Binary alloy on the triangular lattice, with V₁, V₂, V₃ and Y

The infinite triangular lattice consists of the integer points (x, y), with metric R² = x² + xy + y². Each site has an occupation n = 0 or 1, and H = Σ V nᵢnⱼ + Σ Y nᵢnⱼnₖnₗ, counting each pair once, with couplings labelled by symmetry class. A solute atom has n = 1, and a host atom n = 0. Y acts on every image of the rhombus (0,0), (1,0), (0,1), (1,1) (3 per site).

class | R² | example | pairs per site
1 | 1 | (0,0) to (1,0) | 3
2 | 3 | (0,0) to (1,1) | 3
3 | 4 | (0,0) to (2,0) | 3

Bound the least energy per site E₀ at each concentration θ from 0 to 1, for (V₁, V₂, V₃, Y) = (5, −4, 3, 1), (5, 1, 2, −1), (4, 1, 1, 1) and (20, 3, 8, 1).

With spatial averages θ = ⟨n⟩, P = ⟨nᵢnⱼ⟩ and U = ⟨nᵢnⱼnₖnₗ⟩, the energy per site is E = 3V₁P₁ + 3V₂P₂ + 3V₃P₃ + 3YU. An inequality that holds in every state of a small cluster can be averaged over all the cluster's symmetry images. That makes it a linear constraint on these moments in any configuration, periodic or not. Below, a, b, c, … are the values on a cluster's sites, in order, and brackets give the classes of their pairs. Coexisting domains of two structures attain the chord between their points (θ, E). Kanamori's method proves a chord to be E₀ by writing E minus the chord as a sum of nonnegative terms.

For (5, −4, 3, 1), E = 15P₁ − 12P₂ + 9P₃ + 3U. A search of periodic cells suggests these structures, with moments (θ, P₁, P₂, P₃, U):
I: the pure host; (0, 0, 0, 0, 0); E = 0
II: solute atoms only where x − y ≡ 0 mod 3 (3-site √3×√3 cell); (1/3, 0, 1/3, 0, 0); E = −4
III: host atoms only where x − y ≡ 0 mod 3 (3-site √3×√3 cell); (2/3, 1/3, 2/3, 1/3, 0); E = 0
IV: the pure solute; (1, 1, 1, 1, 1); E = 15

On the pair a (0,0), b (1,1) [in class 2], L₁ = ⟨b(1−a)⟩ = θ − P₂ ≥ 0.
Chord I–II is exact, as E + 12θ = 12L₁ + 15P₁ + 9P₃ + 3U ≥ 0.
On the equilateral triangle a (0,0), b (2,0), c (0,2) [all pairs in class 3], the integer N = a+b+c has ⟨N⟩ = 3θ and ⟨N²⟩ = 3θ + 6P₃, so (N−1)(N−2) ≥ 0 gives L₂ = 1 − 3θ + 3P₃ ≥ 0.
On (0,0), (1,0), (0,1) [all pairs in class 1], (a+b+c−1)(a+b+c−2) ≥ 0 gives L₃ = 1 − 3θ + 3P₁ ≥ 0.
Chord II–III is exact, as E − (12θ − 8) = 12L₁ + 3L₂ + 5L₃ + 3U ≥ 0.
On (0,0), (2,0) [in class 3], L₄ = ⟨(1−a)(1−b)⟩ = 1 − 2θ + P₃ ≥ 0.
On (0,0), (1,0) [in class 1], L₅ = ⟨(1−a)(1−b)⟩ = 1 − 2θ + P₁ ≥ 0.
On the rhombus a (0,0), b (1,0), c (0,1), d (1,1), add these lines, whose means follow the arrows:
  2(a + d) → 4θ
  −(ab + ac + bd + cd) → −4P₁
  −2ad → −2P₂
  2abcd → 2U
Over 2⁴ states the least sum is 0, so L₆ = 2θ − 2P₁ − P₂ + U ≥ 0.
Chord III–IV is exact, as E − (45θ − 30) = 9L₁ + 9L₄ + 21L₅ + 3L₆ ≥ 0.

The formation energies E − 15θ are −9 (II) and −10 (III). A linear program at fixed θ also bounds E₀, starting from the range that the one-site moment leaves each term alone (Fréchet's inequalities). At the θ of II and III these already give E₀ ≥ −4 and 0, which they attain. The L add nothing there.

For (5, 1, 2, −1), E = 15P₁ + 3P₂ + 6P₃ − 3U. The candidates are:
I: θ = 0, E = 0
V: solute atoms only where 2x − y ≡ 0 mod 7 (7-site √7×√7 cell); (1/7, 0, 0, 0, 0); E = 0
VI: solute atoms only where x − y ≡ 0 mod 5 (5-site cell); (1/5, 0, 1/15, 0, 0); E = 1/5
II: θ = 1/3, E = 1
VII: solute atoms only where x − y ≡ 0, 1 mod 4 (4-site cell); (1/2, 1/6, 1/3, 1/6, 0); E = 9/2
III: θ = 2/3, E = 9
IV: θ = 1, E = 21

On the sites of L₆, add:
  ab + ac + bd + cd → 4P₁
  −4abcd → −4U
Over 2⁴ states the least sum is 0, so L₇ = P₁ − U ≥ 0.
Chord I–V is exact, as E = 3L₇ + 12P₁ + 3P₂ + 6P₃ ≥ 0.
On the centred hexagon a (1,0), b (2,0), c (0,1), d (1,1), e (2,1), f (0,2), g (1,2) [ab, ac, ad, bd, be, cd, cf, de, df, dg, eg, fg in class 1; ae, af, bc, bg, cg, ef in 2; ag, bf, ce in 3], N = a+b+c+d+e+f+g has ⟨N⟩ = 7θ and ⟨N²⟩ = 7θ + 24P₁ + 12P₂ + 6P₃, so (N−1)(N−2) ≥ 0 gives L₈ = 1 − 7θ + 12P₁ + 6P₂ + 3P₃ ≥ 0.
Chord V–VI is exact, as E − ((7/2)θ − 1/2) = 3L₇ + (1/2)L₈ + 6P₁ + (9/2)P₃ ≥ 0.
On a (0,0), b (1,0), c (2,0), d (0,1), e (1,1), f (0,2) [ab, ad, bc, bd, be, ce, de, df, ef in 1; ae, bf, cd in 2; ac, af, cf in 3], N = a+b+c+d+e+f has ⟨N⟩ = 6θ and ⟨N²⟩ = 6θ + 18P₁ + 6P₂ + 6P₃, so (N−1)(N−2) ≥ 0 gives L₉ = 1 − 6θ + 9P₁ + 3P₂ + 3P₃ ≥ 0.
Chord VI–II is exact, as E − (6θ − 1) = 3L₇ + L₉ + 3P₁ + 3P₃ ≥ 0.
On a (0,0), b (1,0), c (2,0), d (0,1), e (1,1), f (0,2), add:
  −2(a + b + c + d + e + f) → −12θ
  ab + ad + bc + bd + be + ce + de + df + ef → 9P₁
  ae + bf + cd → 3P₂
  ac + af + cf → 3P₃
  −(abde + bcde + bdef) → −3U
Over 2⁶ states the least sum is −3, so L₁₀ = 1 − 4θ + 3P₁ + P₂ + P₃ − U ≥ 0.
Chord II–VII is exact, as E − (21θ − 6) = L₂ + 2L₃ + 3L₁₀ ≥ 0.
On the sites of L₉, N = a+b+c+d+e+f has ⟨N⟩ = 6θ and ⟨N²⟩ = 6θ + 18P₁ + 6P₂ + 6P₃, so (N−3)(N−4) ≥ 0 gives L₁₁ = 2 − 6θ + 3P₁ + P₂ + P₃ ≥ 0.
On the sites of L₁₀, add:
  −3(a + c + f) − 6(b + d + e) → −27θ
  4(bd + be + de) + ab + ad + bc + ce + df + ef → 18P₁
  ae + bf + cd → 3P₂
  ac + af + cf → 3P₃
  −2(abde + bcde + bdef) → −6U
Over 2⁶ states the least sum is −9, so L₁₂ = 3 − 9θ + 6P₁ + P₂ + P₃ − 2U ≥ 0.
Chord VII–III is exact, as E − (27θ − 9) = L₂ + L₁₁ + 2L₁₂ + U ≥ 0.
On the rhombus a (0,0), b (1,0), c (0,1), d (1,1) [ab, ac, bc, bd, cd in 1; ad in 2; abcd in U], L₁₃ = ⟨a(1−b)(1−c)(1−d) + (1−a)(1−c)(1−d) + (1−a)(1−b)(1−d) + (1−a)(1−b)(1−c)⟩ = 3 − 8θ + 5P₁ + P₂ − U ≥ 0.
Chord III–IV is exact, as E − (36θ − 15) = 6L₄ + 3L₁₃ ≥ 0.
The formation energies E − 21θ are −3 (V), −4 (VI), −6 (II), −6 (VII) and −5 (III).

For (4, 1, 1, 1), E = 12P₁ + 3P₂ + 3P₃ + 3U. The candidates are:
I: θ = 0, E = 0
V: θ = 1/7, E = 0
VI: θ = 1/5, E = 1/5
II: θ = 1/3, E = 1
VII: θ = 1/2, E = 7/2
III: θ = 2/3, E = 7
VIII: host atoms only at (0,0), with periods (2,0), (0,2) (4-site 2×2 cell); (3/4, 1/2, 1/2, 3/4, 0); E = 39/4
IX: host atoms only where 2x − y ≡ 0 mod 7 (7-site √7×√7 cell); (6/7, 5/7, 5/7, 5/7, 3/7); E = 99/7
IV: θ = 1, E = 21

Chord I–V is exact, as E = 12P₁ + 3P₂ + 3P₃ + 3U ≥ 0.
Chord V–VI is exact, as E − ((7/2)θ − 1/2) = (1/2)L₈ + 6P₁ + (3/2)P₃ + 3U ≥ 0.
Chord VI–II is exact, as E − (6θ − 1) = L₉ + 3P₁ + 3U ≥ 0.
Chord II–VII is exact, as E − (15θ − 4) = L₃ + 3L₁₀ + 6U ≥ 0.
Chord VII–III is exact, as E − (21θ − 7) = L₃ + 3L₁₁ + 3U ≥ 0.
On a (0,0), b (1,0), c (2,0), d (0,1), e (1,1), add:
  d + e − 2(a + c) → −2θ
  −(bd + be) − 2de → −4P₁
  2ac → 2P₃
  2(abde + bcde) → 4U
Over 2⁵ states the least sum is −2, so L₁₄ = 1 − θ − 2P₁ + P₃ + 2U ≥ 0.
Chord III–VIII is exact, as E − (33θ − 15) = 3L₅ + 3L₁₃ + 3L₁₄ ≥ 0.
On the sites of L₈, N = a+b+c+d+e+f+g has ⟨N⟩ = 7θ and ⟨N²⟩ = 7θ + 24P₁ + 12P₂ + 6P₃, so (N−5)(N−6) ≥ 0 gives L₁₅ = 15 − 35θ + 12P₁ + 6P₂ + 3P₃ ≥ 0.
Chord VIII–IX is exact, as E − (41θ − 21) = 6L₅ + 3L₆ + L₁₅ ≥ 0.
On the sites of L₁, L₁₆ = ⟨(1−a)(1−b)⟩ = 1 − 2θ + P₂ ≥ 0.
Chord IX–IV is exact, as E − (48θ − 27) = 3L₄ + 18L₅ + 3L₆ + 6L₁₆ ≥ 0.
The formation energies E − 21θ are −3 (V), −4 (VI), −6 (II), −7 (VII), −7 (III), −6 (VIII) and −27/7 (IX).

For (20, 3, 8, 1), E = 60P₁ + 9P₂ + 24P₃ + 3U. The candidates are:
I: θ = 0, E = 0
V: θ = 1/7, E = 0
VI: θ = 1/5, E = 3/5
II: θ = 1/3, E = 3
VII: θ = 1/2, E = 17
III: θ = 2/3, E = 34
X: host atoms only where x − y ≡ 0 mod 5 (5-site cell); (4/5, 3/5, 2/3, 3/5, 4/15); E = 286/5
IX: θ = 6/7, E = 474/7
IV: θ = 1, E = 96

Chord I–V is exact, as E = 60P₁ + 9P₂ + 24P₃ + 3U ≥ 0.
Chord V–VI is exact, as E − ((21/2)θ − 3/2) = (3/2)L₈ + 42P₁ + (39/2)P₃ + 3U ≥ 0.
Chord VI–II is exact, as E − (18θ − 3) = 3L₉ + 33P₁ + 15P₃ + 3U ≥ 0.
Chord II–VII is exact, as E − (84θ − 25) = 5L₂ + 11L₃ + 9L₁₀ + 12U ≥ 0.
Chord VII–III is exact, as E − (102θ − 34) = 5L₂ + 11L₃ + 9L₁₁ + 3U ≥ 0.
On the sites of L₉, N = a+b+c+d+e+f has ⟨N⟩ = 6θ and ⟨N²⟩ = 6θ + 18P₁ + 6P₂ + 6P₃, so (N−4)(N−5) ≥ 0 gives L₁₇ = 10 − 24θ + 9P₁ + 3P₂ + 3P₃ ≥ 0.
Chord III–X is exact, as E − (174θ − 82) = 12L₄ + 30L₅ + 3L₆ + 4L₁₇ ≥ 0.
Chord X–IX is exact, as E − (184θ − 90) = 18L₄ + 42L₅ + 3L₆ + 2L₁₅ ≥ 0.
Chord IX–IV is exact, as E − (198θ − 102) = 24L₄ + 66L₅ + 3L₆ + 12L₁₆ ≥ 0.
The formation energies E − 96θ are −96/7 (V), −93/5 (VI), −29 (II), −31 (VII), −30 (III), −98/5 (X) and −102/7 (IX).

The searches whose results were kept took 1 s.